Choosing N-representability conditions beyond P, Q and G: 6 electrons in 6 orbitals of the cation NC=[C+]Cl

The cation C₂H₃ClN⁺ (SMILES NC=[C+]Cl, with its heavy atoms numbered from the left). Bond lengths in Å: N–C2 1.33; C2–C3 1.31; C3–Cl 1.57. We keep 6 electrons in 6 localized RHF/6-31G* orbitals, and freeze the other 32. Filled in the mean field: 1 = σ(C3–Cl), 2 = π(C3–Cl), 3 = π(C2–C3). Empty: 4 = π*(C3–Cl), 5 = π*(N–C2–C3), 6 = σ*(C3–Cl).

H = Σ h_pq E_pq + ½ Σ (pq|rs)(E_pq E_rs − δ_qr E_ps), where E_pq = a_p†a_q + b_p†b_q, and a and b annihilate up and down electrons. Our bounds are for this finite model, defined by these rounded integrals, with h_pq = h_qp, (pq|rs) = (qp|rs) = (rs|pq) and all others zero. Repulsion integrals under 4 were replaced by their mean field. All energies are in millihartree.
h11 = −3679, h22 = −2721, h33 = −2582, h44 = −2610, h55 = −1829, h66 = −2519, h13 = 24, h15 = −45, h16 = −124, h23 = 1, h24 = −126, h35 = −370, h36 = 19, h45 = 10, h46 = 6, h56 = 33
(11|11) = 722, (11|22) = 474, (11|33) = 420, (11|44) = 494, (11|55) = 324, (11|66) = 603, (22|22) = 493, (22|33) = 287, (22|44) = 367, (22|55) = 236, (22|66) = 453, (33|33) = 509, (33|44) = 463, (33|55) = 439, (33|66) = 394, (44|44) = 554, (44|55) = 376, (44|66) = 470, (55|55) = 492, (55|66) = 309, (66|66) = 565
(12|12) = 46, (13|13) = 28, (14|14) = 32, (15|15) = 15, (16|16) = 132, (23|23) = 4, (24|24) = 70, (26|26) = 26, (34|34) = 21, (35|35) = 109, (36|36) = 20, (45|45) = 11, (46|46) = 37, (56|56) = 14
(11|13) = −4, (11|15) = 21, (11|16) = 39, (11|24) = 28, (11|35) = 110, (11|36) = −5, (11|56) = 10, (22|15) = 10, (22|16) = −53, (22|24) = −59, (22|35) = 56, (22|36) = −4, (33|13) = −6, (33|15) = −4, (33|16) = 98, (33|24) = 78, (33|35) = 55, (33|56) = 4, (44|13) = −5, (44|15) = 5, (44|16) = 100, (44|24) = 81, (44|35) = 92, (44|56) = 8, (55|15) = −8, (55|16) = 68, (55|24) = 59, (55|35) = −41, (66|13) = −4, (66|15) = 16, (66|16) = 28, (66|24) = 9, (66|35) = 100, (66|36) = −4, (66|56) = 8
(12|14) = 20, (12|26) = −17, (12|34) = −4, (12|46) = 31, (13|15) = 17, (13|35) = −11, (13|36) = 20, (13|56) = 17, (14|26) = 14, (14|34) = −6, (14|46) = 30, (15|36) = 14, (15|56) = 13, (16|24) = 73, (16|35) = 37, (16|56) = 7, (23|34) = 8, (23|45) = 5, (24|35) = 19, (25|34) = 4, (34|45) = 13, (34|46) = −5, (35|36) = −7, (36|56) = 15

How cheaply can we bound the energy E of the lowest singlet to within 1.5? The variational 2-RDM (two-electron reduced density matrix) lower bound, or bootstrap, is a semidefinite program. Its unknowns are the one- and two-body moments (expectation values), and it minimizes ⟨H⟩ under conditions that the true state meets. The moments that it finds, the minimizer, need not be those of any state. They can be taken real, and averaged over spin rotations. We start with the sum rules ⟨N⟩ = 6, ⟨E_pq N⟩ = 6⟨E_pq⟩ and ⟨S²⟩ = 0, and with ⟨O†O⟩ ≥ 0 for every O that removes two electrons (the P condition), adds two (Q) or moves one (G). At each step we try further conditions, going on to larger ones, up to a limit, if none gains much. We shortlist them by their results, and from that list keep the cheapest that meets the target, or else the cheapest that gains at least two thirds as much as the best.

For orbital 1, say, α1 = a1†a1, β1 = b1†b1, α1′ = 1 − α1, n1 = E11, m1 = 2 − n1, S1 is its spin, and s1 and d1 project on single and double occupation. A configuration lists the number of electrons in each orbital. The upper bound comes from a truncated configuration-interaction (CI) trial state, here multireference CISD (up to two electrons moved from 222000 or 220020), at −11715.04. Its main configurations, with their weights rounded down, are 222000 95.9%, 220020 1.3%, 112101 0.73%, 212100 0.53%, 202200 0.44%, 022002 0.33%. We build several such states with the help of full CI, which is affordable here, and pick one with a small error. Full CI also guides the search, by showing how much is left to gain. Numbers are computed in floating point unless they are called proved. Proved bounds are rounded outwards. Unproved energies and gains can be off by 1 in their last digit, as we round them so that they add up. Working uses the printed numbers, an expectation value given without working uses the unrounded moments, and a 0 may be a small number rounded.

Step 1. P, Q and G give −11719.71, which leaves a gap of 4.67. We show a few of the moments, rounded, in units of 10⁻⁴. We mostly pick ones that differ a lot from the trial state's, or that a test below depends on.
moment | meaning | trial state | minimizer
d6 | σ*(C3–Cl) doubly occupied | 40 | 63
m1n6 | holes in σ(C3–Cl) times electrons in σ*(C3–Cl) | 224 | 280
m2m3 | holes in π(C3–Cl) times holes in π(C2–C3) | 20 | 278
m2n5 | holes in π(C3–Cl) times electrons in π*(N–C2–C3) | 20 | 242
m2n6 | holes in π(C3–Cl) times electrons in σ*(C3–Cl) | 91 | 181
S1·S6 | spin correlation of σ(C3–Cl) and σ*(C3–Cl) | −54 | −64
E61E42 | electrons from σ(C3–Cl) to σ*(C3–Cl) and from π(C3–Cl) to π*(C3–Cl) | −1623 | −1816
Against the trial state, the minimizer changes the terms of H that move no electrons by +7.1. Among the others, it saves most on moving two electrons from σ(C3–Cl) and π(C3–Cl) to π*(C3–Cl) and σ*(C3–Cl) (−2.5), then a pair from π(C2–C3) to π*(N–C2–C3) (−1.5), then a pair from π(C3–Cl) to π*(C3–Cl) (−1.4).
With K = n4 + n5 + n6 electrons excited, ⟨K(K − 1)⟩/⟨K⟩ would be 1 for double excitations alone. It is 0.95 in the trial state and 1.73 in the minimizer, whose excitations come in larger bunches.

Erdahl's T1 condition is ⟨O†O + OO†⟩ ≥ 0 for any sum O of products of three annihilators. The three-body terms cancel. T2 is like T1, but for products of a creator followed by two annihilators. The negative eigenvalues of the whole T1 matrix, over spin orbitals, add up to −1015 in those units, with most weight on products of the orbitals 345 (14%), 126 (10%), 136 (6%) and 256 (5%). Those of T2 add up to −4753, led by 3†25 (4%), 5†35 (3%), 3†35 (3%) and 2†35 (3%).

To find the numbered tests, we scan thousands of simple inequalities at the minimizer, and pick a few that it breaks, favouring short ones with a large estimated gain. For contrast, we sometimes add one that it meets.

(1) X = α1′ + α2′ − α6 takes integer values, so X(X − 1) ≥ 0.
⟨½X(X − 1)⟩ = ⟨α6 + α1′α2′ − α1′α6 − α2′α6⟩ = 102 + 16 − 91 − 38 = −11, which is impossible. The trial state gives 5.6.

(2) W = S1·S6 − S2·S6 vanishes unless σ*(C3–Cl) has an unpaired electron. If only orbital 1 has one too, W ≥ −¾, and if only 2 has, W ≥ −¼. If both have, W is 0 in the quartet and ±½√3 in the doublets. So, rounding down, W ≥ −⅞ s6.
⟨⅞ s6 + S1·S6 − S2·S6⟩ = ⅞(78) + (−64) − 21 = −16.75, which is impossible. The trial state gives 12.3.

T2′ extends T2 by letting each of its two squares add its own single annihilators, on any of the same orbitals, to O. Braces limit O to some orbitals. Three sets in braces give the orbitals for each of O's three factors. Doublet or quartet limits O to that spin. We can ask that a few orbitals have a positive reduced density matrix, with only the electron numbers and spins that the other orbitals can complete. Its higher moments are new unknowns, shared with any other condition on those orbitals.
A condition's cost is its number of Lagrange multipliers: one for an equation or inequality, and r(r + 1)/2 for each spin block with r rows, which makes 2034 for P, Q and G. Its least eigenvalue is that of its matrix at the current minimizer, in the moments' units, with a row for each distinct product of operators. Its gain is the rise in the bound when we add it and solve again. A density matrix has a row for each allowed state. Higher moments are chosen to make the least eigenvalue as large as possible, even where kept conditions share them.
To search for good orbitals for a type of condition, we estimate the gains of many choices, solve with up to three of the most promising, and list the best. Other candidates may just take the orbitals of a numbered test. In all we solve with 17 conditions, and list 7.
condition | cost | least eigenvalue | gain
T2′ on {3,4} | 81 | −12 | 0.02
density matrix of {1,2,6} | 105 | −1.0 | 0.29
(2) for every choice of orbitals | 120 | – | 0.09
T1 on {1,2,4,6} | 220 | −18 | 0.53
quartet T2 on {1,3,5,6} | 300 | −23 | 0.92
T2′ on {5,6}†{1,3}{5,6} | 336 | −20 | 0.28
T1 on {1,3}{1,2,3}{4,5,6} | 345 | −20 | 0.85
We keep quartet T2 on {1,3,5,6}, and the gap falls to 3.75.

Step 2.
moment | meaning | trial state | minimizer
m1n6 | holes in σ(C3–Cl) times electrons in σ*(C3–Cl) | 224 | 275
m2m3 | holes in π(C3–Cl) times holes in π(C2–C3) | 20 | 230
m2n6 | holes in π(C3–Cl) times electrons in σ*(C3–Cl) | 91 | 169
m3n4 | holes in π(C2–C3) times electrons in π*(C3–Cl) | 66 | 260
E41E62 | electrons from σ(C3–Cl) to π*(C3–Cl) and from π(C3–Cl) to σ*(C3–Cl) | 353 | 223
⟨K(K − 1)⟩/⟨K⟩ is 1.53, against 0.95 in the trial state.

The negative eigenvalues of T1 add up to −655, led by 345 (15%), 126 (11%), 235 (6%) and 256 (5%). Those of T2 add up to −3102, led by 2†35 (4%), 4†16 (3%), 5†35 (3%) and 3†35 (3%).

(3) This tests the spins and occupations of σ(C3–Cl), π(C3–Cl) and σ*(C3–Cl) with the T1 operators u = a1a2b6 and v = b1a2a6, writing (u,v) for ⟨u†v + vu†⟩.
(u,u) = ⟨α1α2β6 + α1′α2′β6′⟩ = ⟨β6 + α1′α2′ − α1′β6 − α2′β6⟩ = 101 + 13 − 49 − 51 = 14
(v,v) = ⟨β1α2α6 + β1′α2′α6′⟩ = ⟨α6 + β1′α2′ − β1′α6 − α2′α6⟩ = 101 + 37 − 49 − 34 = 55
(u,v) = ⟨−a1†b6†b1a6⟩ = −39
For O = 3u + 2v, (O,O) = 9(14) + 4(55) + 12(−39) = −122, which is impossible. The trial state gives 77.

(4) X = α1′ + β4 + β5 − β3′ − α6 takes integer values, so X(X − 1) ≥ 0.
⟨½X(X − 1)⟩ = ⟨β3′ + α6 − α1′β3′ + α1′β4 + α1′β5 − α1′α6 − β3′β4 − β3′β5 + β3′α6 + β4β5 − β4α6 − β5α6⟩ = 197 + 101 − 19 + 38 + 14 − 88 − 61 − 175 + 26 + 31 − 52 − 22 = −10, which is impossible. The trial state gives 16.1. Mixing in 10/26.1 ≈ 38% of the trial state would repair it, so alone it can close at most that much of the gap.

We solve with 18 conditions, and list 9.
condition | cost | least eigenvalue | gain
(4) alone | 1 | – | 0.04
T1 on {3,4,5} | 37 | −16 | 0.15
T2′ on {1,2} | 81 | 22 | 0.00
density matrix of {1,2,6} | 105 | −0.76 | 0.20
(3) for every choice of orbitals | 120 | – | 0.08
quartet T2 on {2,3,4,5} | 300 | −25 | 0.40
T1 on {1,3}{1,2,3}{4,5,6} | 345 | −17 | 0.35
T1 on {2,4}{3,6}{1,3,5,6} | 355 | −22 | 0.50
T2 on {3,5}†{2,4}{3,5,6} | 378 | −21 | 0.18
We keep quartet T2 on {2,3,4,5}, and the gap falls to 3.35.

Step 3.
moment | meaning | trial state | minimizer
m2 | holes in π(C3–Cl) | 239 | 310
n4 | electrons in π*(C3–Cl) | 259 | 341
m1n6 | holes in σ(C3–Cl) times electrons in σ*(C3–Cl) | 224 | 272
m2n6 | holes in π(C3–Cl) times electrons in σ*(C3–Cl) | 91 | 160
E41E62 | electrons from σ(C3–Cl) to π*(C3–Cl) and from π(C3–Cl) to σ*(C3–Cl) | 353 | 197
⟨K(K − 1)⟩/⟨K⟩ is 1.27, against 0.95 in the trial state.

The negative eigenvalues of T1 add up to −411, led by 126 (13%), 345 (13%), 145 (5%) and 236 (5%). Those of T2 add up to −1776, led by 4†16 (4%), 4†26 (3%), 5†35 (3%) and 5†26 (2%).

(5) The spin of σ(C3–Cl) can't pair fully with π(C3–Cl) and σ*(C3–Cl) at once. They have spin j ≤ 1, and its product with a spin ½ is at least −(j + 1)/2. So S1·(S2 + S6) ≥ −s1.
⟨s1 + S1·S2 + S1·S6⟩ = 102 + (−38) + (−58) = 6, so it holds. The trial state gives 13.

(6) This tests the amplitude for moving an electron from π*(N–C2–C3) to σ*(C3–Cl) with the T1 operators u = a1a2a6, v = a2a3a5 and w = a1a2a5.
(u,u) = ⟨α1α2α6 + α1′α2′α6′⟩ = ⟨α6 + α1′α2′ − α1′α6 − α2′α6⟩ = 102 + 13 − 87 − 31 = −3, which is already impossible
(v,v) = ⟨α2α3α5 + α2′α3′α5′⟩ = ⟨α5 + α2′α3′ − α2′α5 − α3′α5⟩ = 175 + 20 − 16 − 172 = 7
(w,w) = ⟨α1α2α5 + α1′α2′α5′⟩ = ⟨α5 + α1′α2′ − α1′α5 − α2′α5⟩ = 175 + 13 − 8 − 16 = 164
(u,v) = ⟨−a1†a6†a5a3⟩ = 5
(u,w) = ⟨a6†a5 − a6†a5α1′ − a6†a5α2′⟩ = −27 − (−3) − (−6) = −18
(v,w) = ⟨a3†a1α2′ − a3†a1α5⟩ = 4 − 3 = 1
For O = 8u − 3v + w, (O,O) = 64(−3) + 9(7) + 164 − 48(5) + 16(−18) − 6(1) = −499, which is impossible. The trial state gives 158. So alone it can close at most 499/657 ≈ 76% of the gap.

We solve with 30 conditions, and list 12.
condition | cost | least eigenvalue | gain
(5) alone | 1 | – | 0.00
(6) alone | 1 | – | 0.09
quartet T2 on {1,4,6} | 45 | −4.0 | 0.02
T1 on {2}{1,3}{5,6} | 46 | −11 | 0.13
T2′ on {1,2} | 81 | 21 | 0.00
T1 on {2}{1,3}{3,5,6} | 81 | −12 | 0.17
T1 on {1,2,4,6} | 220 | −11 | 0.34
T2 on {3,4,6}†{1,6}{4,6} | 276 | −8.4 | 0.09
quartet T2 on {1,2,4,6} | 300 | −6.7 | 0.13
T1 on {1,2,4,5,6} | 875 | −13 | 0.68
T2′ on {2,4,6}†{1,2}{1,4,6} | 981 | −12 | 0.28
T1 on {1,6}{1,2,4,6}{2,3,4,5,6} | 1008 | −12 | 0.67
We keep T1 on {1,2,4,5,6}, and the gap falls to 2.67.

Step 4.
moment | meaning | trial state | minimizer
m2 | holes in π(C3–Cl) | 239 | 300
n4 | electrons in π*(C3–Cl) | 259 | 328
m2m3 | holes in π(C3–Cl) times holes in π(C2–C3) | 20 | 113
E42² | a pair from π(C3–Cl) to π*(C3–Cl) | −1328 | −1518
E41E62 | electrons from σ(C3–Cl) to π*(C3–Cl) and from π(C3–Cl) to σ*(C3–Cl) | 353 | 251
Against the trial state, the minimizer changes the terms of H that move no electrons by +5.77. Among the others, it saves most on moving two electrons from σ(C3–Cl) and π(C3–Cl) to π*(C3–Cl) and σ*(C3–Cl) (−1.39), then a pair from π(C3–Cl) to π*(C3–Cl) (−1.34), then an electron from σ(C3–Cl) to σ*(C3–Cl) (−1.03).
⟨K(K − 1)⟩/⟨K⟩ is 1.27, against 0.95 in the trial state.

The negative eigenvalues of T1 add up to −246, led by 146 (9%), 345 (9%), 235 (9%) and 126 (6%). Those of T2 add up to −1247, led by 5†35 (4%), 3†35 (3%), 3†34 (3%) and 4†35 (3%).

We solve with 22 conditions, and list 9.
condition | cost | least eigenvalue | gain
T2′ on {1,2} | 81 | 21 | 0.00
T2 on {1,6}†{1,6}{3,5} | 172 | −1.3 | 0.00
T1 on {2}{1,3,4}{2,3,5,6} | 246 | −5.1 | 0.08
T2′ on {3,5,6}†{5}{1,3,5} | 297 | −0.68 | 0.00
quartet T2 on {1,4,5,6} | 300 | −2.3 | 0.03
T2′ on {1,4,6} | 606 | −0.44 | 0.00
T1 on {1,3,4,5,6} | 875 | −7.9 | 0.28
density matrices of {1,2,4,6} and {1,3,5,6} | 1720 | −0.38 | 1.04
T2′ on {3,4,5,6}†{1,3,6}{1,5,6} | 2511 | −6.7 | 0.16
We keep the density matrices of {1,2,4,6} and {1,3,5,6}, and the gap falls to 1.63.

Step 5.
moment | meaning | trial state | minimizer
m2m3 | holes in π(C3–Cl) times holes in π(C2–C3) | 20 | 91
m2n5 | holes in π(C3–Cl) times electrons in π*(N–C2–C3) | 20 | 82
n4n5 | electrons in π*(C3–Cl) times electrons in π*(N–C2–C3) | 20 | 84
E42² | a pair from π(C3–Cl) to π*(C3–Cl) | −1328 | −1502
E61E42 | electrons from σ(C3–Cl) to σ*(C3–Cl) and from π(C3–Cl) to π*(C3–Cl) | −1623 | −1696
⟨K(K − 1)⟩/⟨K⟩ is 1.13, against 0.95 in the trial state.

The negative eigenvalues of T1 add up to −125, led by 345 (11%), 235 (11%), 246 (8%) and 146 (6%). Those of T2 add up to −628, led by 5†35 (5%), 4†35 (4%), 4†24 (4%) and 3†34 (3%).

We solve with 11 conditions, and list 6.
condition | cost | least eigenvalue | gain
density matrices of {1,2,3}, {1,2,5}, {1,3,4} and {3,4,5} | 420 | −0.27 | 0.05
T2′ on {3,4,5} | 606 | −0.84 | 0.00
T1 on {2,3,4,5,6} | 875 | −4.8 | 0.12
T2 on {2,3,4,5}†{2,3,5}{2,3,4,5} | 2130 | −4.7 | 0.09
all of T1 | 2695 | −9.0 | 0.28
quartet T2 on {1,2,3,4,5}†{1,3,4,5,6}{2,3,4,5,6} | 2850 | −8.7 | 0.24
We keep all of T1, and the gap falls to 1.35.

These five additions cost 5890, and meet the target. Leaving out each addition in turn would lose 0.00, 0.00, 0.00, 0.42 and 0.28. So T1 on {1,2,4,5,6}, the costliest that the target can spare, could now be dropped, which would save 875 and leave a gap of 1.35. For comparison, P, Q and G would leave 1.79 with all of T1 at a cost of 2695, or 1.00 with all of T2′ at a cost of 30201.

For the conditions that we kept, the Lagrange multipliers write H as a constant plus terms with nonnegative expectation values (a sum-of-squares certificate, too long to print). Rounding them and the trial state, checking in exact arithmetic and rounding the result outwards proves −11716.40 ≤ E ≤ −11715.04.
Evaluating the certificate in the trial state shows where the remaining gap is, rounded so as to add up: 0.02 in P, 0.09 in Q, 0.97 in G, 0.17 in the density matrices of {1,2,4,6} and {1,3,5,6} and 0.10 in all of T1. The other conditions have under 0.01 each. Full CI gives −11715.95, so 0.91 of the gap is the trial state's own error.